Slowest relaxation of a stirred mixture of 3 species

N particles react by
2A ⇌ A + B, k = 3 forward, 6 back
2A ⇌ 2B, k = 3 forward, 12 back
A + B ⇌ A + C, k = 2 forward, 1 back
A + B ⇌ B + C, k = 2 forward, 2 back
A + C ⇌ 2C, k = 2 forward, 2 back
at rates k·nn′/N, or k·n(n − 1)/N for like reactants. Bound the master equation's least nonzero decay rate Δ, over all compositions, as N → ∞.

All bounds are rounded outwards (lower ones down, upper ones up). The percentage width comes from the printed bounds.

Write dp/dt = −Hp/N. Detailed balance holds at A:B:C = 2:1:2, so H is similar to a sum of positive terms hᵢⱼ, one for each pair of particles. Two particles: H = [[12,−6,0,−24,0,0], [−6,10,−1,0,−2,0], [0,−2,3,0,0,−4], [−6,0,0,24,0,0], [0,−2,0,0,2,0], [0,0,−2,0,0,4]] on AA,AB,AC,BB,BC,CC. So a pair term has norm at most 31.897.

Upper bounds. The fractions obey a′ = −9a² + 4ab − 2ac + 24b² + 2bc + 2c², b′ = 9a² − 8ab + ac − 24b², c′ = 4ab + ac − 2bc − 2c². Near an equilibrium, linear observables are eigenfunctions up to an error of order 1/√N, so each nonzero eigenvalue x of the linearized dynamics is at least Δ. Its matrix is minus the Jacobian. For example, by composition A:B:C,
2:1:2 has [[36,−60,−6], [−30,64,−2], [−6,−4,8]]/5, x(5x² − 108x + 252) = 0, so Δ ≤ (54 − 6√46)/5 ≤ 2.6613.

Lower bounds. H² sums products of pair terms that coincide (≥ 0), share one particle (T) or are disjoint (R ≥ 0). If T + tR ≥ κH for n particles and some fixed t, averaging over the n-subsets of N particles gives T + tR(n − 3)/(N − 3) ≥ κH(N − 2)/(n − 2). For large N the left side is at most H², so Δ ≥ κ/(n − 2). For n = 3, κ is the least generalized eigenvalue away from the zero mode. On the class of connected states on which H acts:
AAA,AAB,AAC,ABB,ABC,ACC,BBB,BBC,BCC,CCC: H = [[36,−12,0,−24,0,0,0,0,0,0], [−18,32,−2,−12,−2,0,−72,0,0,0], [0,−4,18,0,−6,−4,0,−24,0,0], [−18,−6,0,44,−1,0,0,−4,0,0], [0,−4,−6,−4,15,−2,0,0,−8,0], [0,0,−4,0,−2,10,0,0,0,−12], [0,−6,0,0,0,0,72,0,0,0], [0,0,−6,−4,0,0,0,28,0,0], [0,0,0,0,−4,0,0,0,8,0], [0,0,0,0,0,−4,0,0,0,12]], T = [[972,−408,12,−912,36,0,864,96,0,0], [−612,1152,−62,−352,−52,8,−4896,72,16,0], [36,−124,166,168,−54,−84,288,−240,24,48], [−684,−176,42,1456,−34,2,0,−240,4,0], [108,−104,−54,−136,140,0,288,8,−108,12], [0,16,−84,8,0,106,0,96,8,−180], [108,−408,12,0,12,0,3456,0,0,0], [72,36,−60,−240,2,24,0,208,0,0], [0,16,12,8,−54,4,0,0,56,0], [0,0,16,0,4,−60,0,0,0,120]], κ = −2.317
That proves nothing.

Lower bounds on Δ as n grows. Knabe's version uses only the n-particle gap ε and the pair term's norm, and the other columns are κ/(n − 2):
n | largest matrix | gap ε of H ≥ | Knabe (ε − 31.897)/(n − 2) | t = 0 | t = 1 | t = 100 | seconds
3 | 10 | 4.257 | none | fails (≈ −2.3) | fails (≈ −2.3) | fails (≈ −2.3) | 0.01
4 | 15 | 7.316 | none | fails (≈ −0.51) | 0.384 | 2.573 | 0.02
5 | 21 | 10.09 | none | 0.394 | 1.379 | 2.620 | 0.02
7 | 36 | 15.48 | none | 1.31 | 2.02 | 2.641 | 0.03
10 | 66 | 23.49 | none | 1.91 | 2.29 | 2.650 | 0.04
15 | 136 | 36.81 | 0.377 | 2.23 | 2.44 | 2.6548 | 0.09
25 | 351 | 63.43 | 1.371 | 2.36 | 2.54 | 2.6577 | 0.7

So 2.6577 ≤ Δ ≤ 2.6613, a width of 0.14% of the upper bound. A worst state (uncertified) at n = 25, t = 100 has mean composition 39:20:41%, against 40:20:40% for the best equilibrium above.